The best order of 6 unequal parallel dipoles in a linear harmonic trap

6 classical particles move on the x axis: 4 of kind A (moment q = 1, trap energy 0.5x²), 1 of kind B (moment q = 2, trap energy 0.5x²) and 1 of kind C (moment q = 6, trap energy 0.5x²). A pair at distance r adds qq′/r³. Find the order in the ground state, and enclose its energy E₀.

Bounds, including the cost of other orders, are rounded outwards (lower ones down, upper ones up), and the closest rival's energy down and its slack up. Percentages come from the printed bounds.

Clusters first. Write each trap energy as kx²/2. The k total 6, so Lagrange's identity bounds the trap energy below by Σ_pairs kk′r²/12, and each pair can be minimized alone.
pair | number | energy | best r | minimum
AA | 6 | (1/12)r² + 1/r³ | 1.783 | 0.4413
AB | 4 | (1/12)r² + 2/r³ | 2.048 | 0.5824
AC | 4 | (1/12)r² + 6/r³ | 2.551 | 0.9037
BC | 1 | (1/12)r² + 12/r³ | 2.93 | 1.1925
So E₀ ≥ 9.78. The sum of a triple's three such pair energies has the minimum (certified as below) AAA 1.748 (×4), AAB 2.042 (×6), AAC 2.700 (×6), BAC 3.082 (×4). Each pair lies in 4 triples, and dividing the total by 4 gives E₀ ≥ 11.94. The 15 clusters of 4, divided by 6, give 13.94. The 6 clusters of 5, divided by 4, give 15.82.

In a fixed order each pair energy is convex in x′ − x, so it lies above its tangent at trial positions, a constant force 3qq′/r⁴. The particles then decouple. With G the net force on one from the others, minimizing kx²/2 − Gx gives E ≥ E_trial − Σ (kx − G)²/(2k) for that whole order. Take BAAAAC at −2.75, −1.49, −0.53, 0.4, 1.36, 3.01. For each later particle, a row gives the distance, the pair energy and the force on that particle.
B₁ | 1.26, 0.9998, 2.381 | 2.22, 0.1828, 0.247 | 3.15, 0.064, 0.061 | 4.11, 0.0288, 0.021 | 5.76, 0.0628, 0.033
A₂ | 0.96, 1.1303, 3.532 | 1.89, 0.1481, 0.235 | 2.85, 0.0432, 0.045 | 4.5, 0.0658, 0.044
A₃ | 0.93, 1.2432, 4.01 | 1.89, 0.1481, 0.235 | 3.54, 0.1353, 0.115
A₄ | 0.96, 1.1303, 3.532 | 2.61, 0.3375, 0.388
A₅ | 1.65, 1.3357, 2.428
particle | G | kx | slack
B₁ | −2.743 | −2.75 | 2.5×10⁻⁵
A₂ | −1.475 | −1.49 | 0.00011
A₃ | −0.581 | −0.53 | 0.0013
A₄ | 0.386 | 0.4 | 9.8×10⁻⁵
A₅ | 1.405 | 1.36 | 0.0010
C₆ | 3.008 | 3.01 | 2.0×10⁻⁶
The rows' pair energies sum to 1.3382 + 1.3874 + 1.5266 + 1.4678 + 1.3357, and the trap adds 10.5666. The minimum for BAAAAC is therefore in [17.6197, 17.6223].

trial for BAAAAC | lower | upper | gap/E₀
equal spacing 1.2 from −3, matched to the equilibrium | −46 | 21 | 380%
equilibrium rounded to 0.1 | 15.2 | 17.7 | 14%
equilibrium rounded to 0.01 | 17.6197 | 17.6223 | 0.015%
equilibrium rounded to 0.001 | 17.62188 | 17.62218 | 0.0017%
Measured from the final upper bound, the cluster bounds leave 45%, 32%, 21% and 10%.

The closest rival, ABAAAC, taken at −2.83, −1.6, −0.48, 0.45, 1.41, 3.05, has the unbalanced forces 0.06, −0.082, 0.03, 5×10⁻⁵, −0.049, 0.04, so it can't go below its energy less its slack, 18.577 − 0.008 = 18.569. Certifying all 15 orders (up to reflection) at their equilibria, in interval arithmetic, took 0.02 s.
rank | order | spacings | E, at least
1 | BAAAAC | 1.26, 0.96, 0.93, 0.96, 1.65 | 17.62216
2 | ABAAAC | 1.22, 1.12, 0.93, 0.96, 1.65 | 18.576
3 | AAAABC | 1.06, 0.95, 0.93, 1.12, 1.87 | 18.95
4 | AABAAC | 1.05, 1.11, 1.09, 0.96, 1.64 | 19.02
5 | AAABAC | 1.05, 0.95, 1.08, 1.12, 1.65 | 19.11
6 | ACAAAB | 1.54, 1.45, 0.93, 0.95, 1.25 | 20.68
7 | AAAACB | 1.05, 0.95, 0.92, 1.44, 1.81 | 21.13
8 | ABAACA | 1.21, 1.11, 0.93, 1.45, 1.54 | 21.70
9 | AACAAB | 1.04, 1.42, 1.40, 0.95, 1.24 | 22.03
10 | AAACAB | 1.04, 0.95, 1.39, 1.43, 1.25 | 22.14
11 | AABACA | 1.04, 1.10, 1.09, 1.45, 1.53 | 22.24
12 | AAABCA | 1.04, 0.94, 1.07, 1.66, 1.53 | 22.60
13 | AACABA | 1.04, 1.41, 1.40, 1.12, 1.20 | 23.15
14 | AAACBA | 1.04, 0.94, 1.38, 1.64, 1.19 | 23.53
15 | AABCAA | 1.03, 1.09, 1.61, 1.41, 1.04 | 23.97
The first equilibrium's energy is at most 17.62217. So 17.62216 ≤ E₀ ≤ 17.62217, and the ground state is BAAAAC. Any inequivalent order costs at least 0.95 more, about 5.4% of E₀.